Quantum free energy of a crystal with the Lieb structure at T = 1/4

An infinite planar crystal has lattice vectors (2, 0) and (0, 2), with A of mass 1 at (0, 0) and B of mass 2 at (1, 0), (0, 1). Each pair along a unit vector n has energy ½κ(n·(u − u′))² in its in-plane displacements, with κ = 4 at distance 1 and κ = 1 at distance √2. With ħ and Boltzmann's constant 1, bound W, the excess of the quantum over the classical free energy per mode.

Bounds are rounded outwards (lower ones down, upper ones up), and the gaps between them come from the printed numbers.

W is the mean of g = T ln(sinh y/y), y = 2√x, over the eigenvalues x = ω² of D, the matrix of force constants with each row divided by the mass of its site. As a sum of T ln(1 + x/ν²) over Matsubara frequencies ν, g(x) has derivatives of alternating sign. Since (a − b)² ≤ 2a² + 2b² for each spring, x is at most twice the highest ω² of one atom with the rest clamped, so x ≤ 16.

Site A has four springs of 4 to mass 2, so its own block of D has eigenvalues 8, 8 and it adds to tr D² 2×8² + 4×8 = 160.
Each of the two sites B has two springs of 4 to mass 1 and four springs of 1 to mass 2, so its own block of D has eigenvalues 1, 5 and it adds to tr D² 1² + 5² + 2×8 + 4×1/4 = 43.

For k = 0, 1, …, the moments mₖ = ⟨xᵏ⟩ begin 1, 14/3, 41, 1271/3, 18465/4, 618941/12, 4683165/8, 53758061/8. The means of (16 − x)xᵏ begin 34/3, 101/3, 697/3, 25949/12, 267379/12, 5756617/24.

A Gauss, Radau or Lobatto rule replaces the spectrum by a few weighted nodes with the same moments up to order K, fixing none, one or both ends of x's range as nodes. The others are the roots of a polynomial that is orthogonal under the weight which vanishes at those ends. The rule integrates a Hermite interpolant of g, whose remainder has one sign, so rules with a node at 0 give lower bounds and the others upper bounds.
K = 1: Lobatto gives (17/24) g(0) + (7/24) g(16), so W ≥ 0.381.
   Gauss gives g(14/3), so W ≤ 0.541.
K = 2: Radau gives (173/369) g(0) + (196/369) g(123/14), so W ≥ 0.458.
   Radau gives 0.8698 g(101/34) + (173/1329) g(16) ≈ 0.330 + 0.170, so W ≤ 0.500.
K = 3: Lobatto gives 0.4034 g(0) + 0.53616 g(697/101) + 0.06041 g(16) ≈ 0 + 0.38896 + 0.07895, so W ≥ 0.467.
   Gauss, from the roots of 173x² − 2091x + 2665, gives 0.6498 g(1.448) + 0.3502 g(10.64) ≈ 0.1344 + 0.3463, so W ≤ 0.481.
K = 4: Radau, from the roots of 10660x² − 150198x + 351821, gives 0.2500 g(0) + 0.4507 g(2.967) + 0.29934 g(11.123) ≈ 0 + 0.17058 + 0.30528, so W ≥ 0.4758.
   Radau, from the roots of 17996x² − 200226x + 225871, gives 0.6174 g(1.274) + 0.3646 g(9.852) + 0.01800 g(16) ≈ 0.1141 + 0.3416 + 0.0235, so W ≤ 0.4792.
K = 5: Lobatto, from the roots of 903484x² − 11891768x + 24034017, gives 0.2131 g(0) + 0.46072 g(2.4934) + 0.319119 g(10.6687) + 0.007082 g(16) ≈ 0 + 0.15125 + 0.31614 + 0.00926, so W ≥ 0.4766.
   Gauss, from the roots of 351828x³ − 6392944x² + 28964967x − 22116938, gives 0.5271 g(0.9538) + 0.22029 g(5.7449) + 0.25265 g(11.472) ≈ 0.07515 + 0.13951 + 0.26325, so W ≤ 0.4780.

Gaps are relative to the last row's midpoint, W ≈ 0.477, and some odd K are skipped.
K | W ≥ | W ≤ | gap/W
6 | 0.47726 | 0.47771 | 0.094%
7 | 0.47734 | 0.47752 | 0.038%
8 | 0.477434 | 0.477490 | 0.012%
10 | 0.4774528 | 0.4774613 | 0.0018%
12 | 0.4774566 | 0.4774577 | 0.00023%
13 | 0.47745682 | 0.47745726 | 9.2×10⁻⁵%
These rules and 18 exact moments took 0.2 s. The Wigner–Kirkwood series begins 7/9 − 41/45 + 20336/8505 − 2462/315 ≈ −5.558, with growing terms. At K = 8, knowing only x ≤ 32 gives W ≤ 0.477501, and having no ceiling W ≤ 0.477512, which multiply the gap by 1.2 and 1.4.

The derivatives of √x alternate too, so the K = 13 rules put the zero-point energy per mode at 0.9348 ≤ ⟨ω⟩/2 ≤ 0.9405.